Bazley's bounds for two electrons on a sphere

Two electrons on the surface of a sphere in ℝ³ have H = −½(∇₁² + ∇₂²) + V, with V = 3/r along the chord r, for unit radius. For a radius of 3 bohr the energy is E/9 hartree. E is the lowest level of symmetry ³D°, whose states are functions of r times (x₁y₂ − x₂y₁)(z₁ + z₂) + (x₁z₂ − x₂z₁)(y₁ + y₂).

Bounds are rounded outwards (lower ones down, upper ones up). Gaps and other percentages come from the printed numbers.

Write the state as f(r) times the free state with orbital momenta 1 and 2. On f, H = 4 + K + V, and means ⟨…⟩ have the weight r³(4 − r²)² on [0, 2]. Here Krᵏ = ¼k(k + 8) rᵏ − k(k + 2) rᵏ⁻², so Kr² = −8 + 5r² and Kr⁴ = −24r² + 12r⁴. ⟨Krᵏ⟩ = 0 and ⟨r⟩ = 128/105 give ⟨r⁻¹⟩ = 32/35, ⟨r²⟩ = 8/5, ⟨r³⟩ = 512/231, ⟨r⁴⟩ = 16/5, ⟨r⁵⟩ = 2048/429, ⟨r⁶⟩ = 256/35, ⟨r⁷⟩ = 8192/715, ⟨r⁸⟩ = 128/7 and ⟨r⁹⟩ = 32768/1105.

K has eigenfunctions f₀ = 1, f₁ = 1 − (5/8)r² and f₂ = 1 − (3/2)r² + (7/16)r⁴, at 0, 5 and 12, and ⟨f₁²⟩ = ⟨1 − (5/4)r² + (25/64)r⁴⟩ = 1 − 2 + 5/4 = 1/4 and ⟨f₂²⟩ = ⟨1 − 3r² + (25/8)r⁴ − (21/16)r⁶ + (49/256)r⁸⟩ = 1 − 24/5 + 10 − 48/5 + 7/2 = 1/10. If P projects on the first n, Schwarz's inequality gives Bazley's V ≥ P(PV⁻¹P)⁻¹P. K plus this smaller operator is an n × n matrix with all other levels untouched, so its levels are lower bounds. V⁻¹ = r/3 needs
⟨f₀|r|f₀⟩ = ⟨r⟩ = 128/105
⟨f₀|r|f₁⟩ = ⟨r − (5/8)r³⟩ = 128/105 − 320/231 = −64/385
⟨f₁|r|f₁⟩ = ⟨r − (5/4)r³ + (25/64)r⁵⟩ = 128/105 − 640/231 + 800/429 = 224/715
⟨f₀|r|f₂⟩ = ⟨r − (3/2)r³ + (7/16)r⁵⟩ = 128/105 − 256/77 + 896/429 = −256/15015
⟨f₁|r|f₂⟩ = ⟨r − (17/8)r³ + (11/8)r⁵ − (35/128)r⁷⟩ = 128/105 − 1088/231 + 256/39 − 448/143 = −128/2145
⟨f₂|r|f₂⟩ = ⟨r − 3r³ + (25/8)r⁵ − (21/16)r⁷ + (49/256)r⁹⟩ = 128/105 − 512/77 + 6400/429 − 10752/715 + 6272/1105 = 1536/12155.
Normalized, V⁻¹ ≈ [[0.4063, −0.1108, −0.01797], [−0.1108, 0.4177, −0.1258], [−0.01797, −0.1258, 0.4212]], which is inverted before rounding.
n = 1 gives the level 3/(128/105) ≈ 2.461 < 5, so E − 4 ≥ 2.460.
For n = 2, inverting and adding K gives [[2.653, 0.704], [0.704, 7.581]], with lowest eigenvalue 5.117 − √(2.464² + 0.704²) ≈ 2.554 < 12, so E − 4 ≥ 2.554.
For n = 3, inverting and adding K gives [[2.7022, 0.8259, 0.3620], [0.8259, 7.8830, 0.8963], [0.3620, 0.8963, 14.6571]], with lowest eigenvalue 2.570 < 21, so E − 4 ≥ 2.569.

From above, ⟨1/r − (5/8)r⟩ = 32/35 − 16/21 = 16/105 and ⟨1/r − (5/4)r + (25/64)r³⟩ = 32/35 − 32/21 + 200/231 = 296/1155 give the Ritz matrix [[2.7429, 0.9143], [0.9143, 8.0753]], with lowest eigenvalue 5.4091 − √(2.6662² + 0.9143²) ≈ 2.590. Here are the bounds on E − 4, with gaps relative to V's shift of this level, about 2.58.
n | lower | upper | gap
1 | 2.460 | 2.743 | 11%
2 | 2.554 | 2.591 | 1.4%
4 | 2.5747 | 2.5810 | 0.24%
8 | 2.57899 | 2.58000 | 0.039%
16 | 2.57976 | 2.57992 | 0.0062%
32 | 2.579884 | 2.579905 | 0.00081%
The last step divides the gap by 0.0062/0.00081 ≈ 7.7 ≈ 2^2.9, and 93% of the rest is the lower bound's, measured from the middle of the final enclosure. Even functions miss the cusp f′(0)/f(0) = 1. Inner projections and Rayleigh–Ritz on 4 powers of r, odd ones included (10 ms), give 2.579903544 ≤ E − 4 ≤ 2.579903581. Altogether 6.579903544 ≤ E ≤ 6.579903581.